Effective mass along ∇x from the ground state's density, in a hexagonal lattice with plane group p3

In the infinite continuum, H = −∇² + (∇²√ρ)/√ρ has ground state √ρ, where

ρ = 1 + 0.25 C₁ + 0.15 C₂ − 0.1 C₃ + 0.08 C₄
C₁ = cos x + cos y + cos(x − y)
C₂ = sin x − sin y − sin(x − y)
C₃ = sin(2x − y) − sin(x − 2y) − sin(x + y)
C₄ = sin 2x − sin 2y − sin(2x − 2y)

The coordinates are the phases of the reciprocal basis vectors, in which ∇² = ∂x² + ∂x∂y + ∂y². For small k along ∇x the lowest band is φ|k|². Bound φ = m/m*, which is also a mean-field condensate's superfluid fraction at this density.

Bounds are rounded outwards (lower ones down, upper ones up). Percentages come from the printed numbers.

For periodic u, the state √ρ exp(iκ(x + u)) has energy κ²J, where J = ⟨ρ|∇(x + u)|²⟩ is a mean over the cell. The best u is exact to order κ², so φ = min J. Subdividing the cell proves 0.4 ≤ ρ ≤ 1.76, so φ ≥ 0.4. By Cauchy–Schwarz, any conserved current also gives a lower bound. A uniform one gives φ ≥ 1/⟨1/ρ⟩ ≥ 0.83. At fixed x, ρ averages to 1 + 0.25 cos x + 0.15 sin x + 0.08 sin 2x, so the best u(x) gives the harmonic mean of that, φ ≤ 0.958.

Any u has a residual r = ∇·ρ∇(x + u), and correcting it would lower J by exactly ⟨r (−∇·ρ∇)⁻¹ r⟩. Replacing ρ there by its extremes puts the minimum between J − R/0.4 and J − R/1.76, where R = ⟨r (−∇²)⁻¹ r⟩. These 32 waves are needed, with −∇²f = tf:

wave | t | mean square
f₁ = cos x | 1 | 1/2
f₂ = sin x | 1 | 1/2
f₃ = cos(x − y) | 1 | 1/2
f₄ = sin(x − y) | 1 | 1/2
f₅ = cos y | 1 | 1/2
f₆ = sin y | 1 | 1/2
f₇ = cos(2x − y) | 3 | 1/2
f₈ = cos(x + y) | 3 | 1/2
f₉ = cos 2x | 4 | 1/2
f₁₀ = cos(2x − 2y) | 4 | 1/2
f₁₁ = cos 2y | 4 | 1/2
f₁₂ = sin(2x − y) | 3 | 1/2
f₁₃ = sin(x + y) | 3 | 1/2
f₁₄ = cos(x − 2y) | 3 | 1/2
f₁₅ = sin(x − 2y) | 3 | 1/2
f₁₆ = sin 2x | 4 | 1/2
f₁₇ = sin(2x − 2y) | 4 | 1/2
f₁₈ = sin 2y | 4 | 1/2
f₁₉ = cos(3x − y) | 7 | 1/2
f₂₀ = sin(3x − y) | 7 | 1/2
f₂₁ = cos(3x − 2y) | 7 | 1/2
f₂₂ = sin(3x − 2y) | 7 | 1/2
f₂₃ = cos(2x + y) | 7 | 1/2
f₂₄ = sin(2x + y) | 7 | 1/2
f₂₅ = cos(2x − 3y) | 7 | 1/2
f₂₆ = cos(x + 2y) | 7 | 1/2
f₂₇ = sin(x + 2y) | 7 | 1/2
f₂₈ = cos(x − 3y) | 7 | 1/2
f₂₉ = cos 3x | 9 | 1/2
f₃₀ = sin 3x | 9 | 1/2
f₃₁ = cos(3x − 3y) | 9 | 1/2
f₃₂ = cos 3y | 9 | 1/2

∇x·∇C₁ = −f₂ − 0.5 f₄ − 0.5 f₆, ∇x·∇C₂ = f₁ − 0.5 f₃ − 0.5 f₅, ∇x·∇C₃ = 1.5 f₇ − 1.5 f₈ and ∇x·∇C₄ = 2 f₉ − f₁₀ − f₁₁. So u = 0 has r = 0.15 f₁ − 0.25 f₂ − 0.075 f₃ − 0.125 f₄ − 0.075 f₅ − 0.125 f₆ − 0.15 f₇ + 0.15 f₈ + 0.16 f₉ − 0.08 f₁₀ − 0.08 f₁₁ and R = 0.15²×(1/2)/1 + 0.25²×(1/2)/1 + 0.075²×(1/2)/1 + 0.125²×(1/2)/1 + 0.075²×(1/2)/1 + 0.125²×(1/2)/1 + 0.15²×(1/2)/3 + 0.15²×(1/2)/3 + 0.16²×(1/2)/4 + 0.08²×(1/2)/4 + 0.08²×(1/2)/4 ≈ 0.07605, giving 0.809 ≤ φ ≤ 0.957, which gains nothing from below. Next vary u in f₁, f₂, f₄ and f₆.

−∇·(C₁∇f₁) = (1/4) f₃ + (1/4) f₅ + (3/4) f₇ + (3/4) f₈ + f₉
−∇·(C₂∇f₁) = (1/4) f₄ + (1/4) f₆ − (3/4) f₁₂ − (3/4) f₁₃ + f₁₆
−∇·(C₃∇f₁) = −(1/4) f₄ + (1/4) f₆ − (1/2) f₁₇ + (1/2) f₁₈ + (5/4) f₂₀ − (5/4) f₂₄
−∇·(C₄∇f₁) = −(1/2) f₂ − f₂₂ − f₂₇ + (3/2) f₃₀
−∇·(C₁∇f₂) = (1/4) f₄ + (1/4) f₆ + (3/4) f₁₂ + (3/4) f₁₃ + f₁₆
−∇·(C₂∇f₂) = −(1/4) f₃ − (1/4) f₅ + (3/4) f₇ + (3/4) f₈ − f₉
−∇·(C₃∇f₂) = −(1/4) f₃ + (1/4) f₅ + (1/2) f₁₀ − (1/2) f₁₁ − (5/4) f₁₉ + (5/4) f₂₃
−∇·(C₄∇f₂) = −(1/2) f₁ + f₂₁ + f₂₆ − (3/2) f₂₉
−∇·(C₁∇f₄) = (1/4) f₂ − (1/4) f₆ + (3/4) f₁₂ + (3/4) f₁₅ + f₁₇
−∇·(C₂∇f₄) = (1/4) f₁ + (1/4) f₅ − (3/4) f₇ + f₁₀ − (3/4) f₁₄
−∇·(C₃∇f₄) = −(1/4) f₁ + (1/4) f₅ + (1/2) f₉ − (1/2) f₁₁ − (5/4) f₂₁ + (5/4) f₂₅
−∇·(C₄∇f₄) = (1/2) f₃ − f₁₉ − f₂₈ + (3/2) f₃₁
−∇·(C₁∇f₆) = (1/4) f₂ − (1/4) f₄ + (3/4) f₁₃ − (3/4) f₁₅ + f₁₈
−∇·(C₂∇f₆) = (1/4) f₁ + (1/4) f₃ − (3/4) f₈ + f₁₁ − (3/4) f₁₄
−∇·(C₃∇f₆) = (1/4) f₁ − (1/4) f₃ − (1/2) f₉ + (1/2) f₁₀ + (5/4) f₂₆ − (5/4) f₂₈
−∇·(C₄∇f₆) = (1/2) f₅ − f₂₃ − f₂₅ + (3/2) f₃₂

With coefficients c₁, c₂, c₄ and c₆, J = 1 − 0.15 c₁ + 0.25 c₂ + 0.125 c₄ + 0.125 c₆ + 0.5 c₁² − 0.04 c₁c₂ + 0.0625 c₁c₄ + 0.0125 c₁c₆ + 0.5 c₂² + 0.0625 c₂c₄ + 0.0625 c₂c₆ + 0.5 c₄² − 0.0625 c₄c₆ + 0.5 c₆². Near its minimum, u = 0.15 f₁ − 0.23 f₂ − 0.13 f₄ − 0.12 f₆ has J ≈ 0.9447 and
r = 0.000425 f₁ + 0.001625 f₂ − 0.07455 f₃ + 0.0025 f₄ − 0.092325 f₅ − 0.000625 f₆ − 0.166875 f₇ + 0.13425 f₈ + 0.0875 f₉ − 0.078 f₁₀ − 0.044 f₁₁ + 0.084375 f₁₂ + 0.0825 f₁₃ − 0.028125 f₁₄ + 0.001875 f₁₅ + 0.035 f₁₆ + 0.025 f₁₇ + 0.0375 f₁₈ + 0.01835 f₁₉ + 0.01875 f₂₀ + 0.03465 f₂₁ + 0.012 f₂₂ − 0.03835 f₂₃ − 0.01875 f₂₄ − 0.02585 f₂₅ + 0.0034 f₂₆ + 0.012 f₂₇ + 0.0046 f₂₈ − 0.0276 f₂₉ − 0.018 f₃₀ + 0.0156 f₃₁ + 0.0144 f₃₂.
Then R ≈ 0.0199 (its largest parts being 23% from f₇, 21% from f₅ and 15% from f₈), so 0.894 ≤ φ ≤ 0.934. The best u has the symmetry of ∇x·∇ρ, and all such waves up to a cutoff give:

symmetrized waves in u | J ≤ | φ ≥ | φ ≤ | width/(1 − φ) | time
18 with t ≤ 4 | 0.9264 | 0.9224 | 0.9255 | 4.1% | 1 ms
42 with t ≤ 12 | 0.92459 | 0.92442 | 0.92455 | 0.17% | 1 ms
96 with t ≤ 27 | 0.9245163 | 0.9245102 | 0.9245149 | 0.0062% | 2 ms
222 with t ≤ 61 | 0.92451348 | 0.92451346 | 0.92451348 | 2.6×10⁻⁵% | 4 ms

So 1.08164999 ≤ m*/m ≤ 1.08165002. Second order in ρ − 1 gives 1 − 0.07605, which is provably too low, by about 0.75% of 1 − φ.

Changing the modulation gives:

ρ | second order | certified φ
1 + 0.125 C₁ + 0.075 C₂ − 0.05 C₃ + 0.04 C₄ | 0.9810 | [0.9814, 0.9815]
1 − 0.125 C₁ − 0.075 C₂ + 0.05 C₃ − 0.04 C₄ | 0.9810 | [0.9797, 0.9798]
1 + 0.15 C₂ − 0.1 C₃ + 0.08 C₄ | 0.9708 | [0.9697, 0.9698]
1 + 0.25 C₁ − 0.1 C₃ + 0.08 C₄ | 0.9408 | [0.9393, 0.9394]
1 + 0.25 C₁ + 0.15 C₂ + 0.08 C₄ | 0.9315 | [0.9337, 0.9338]
1 + 0.25 C₁ + 0.15 C₂ − 0.1 C₃ | 0.9288 | [0.9204, 0.9205]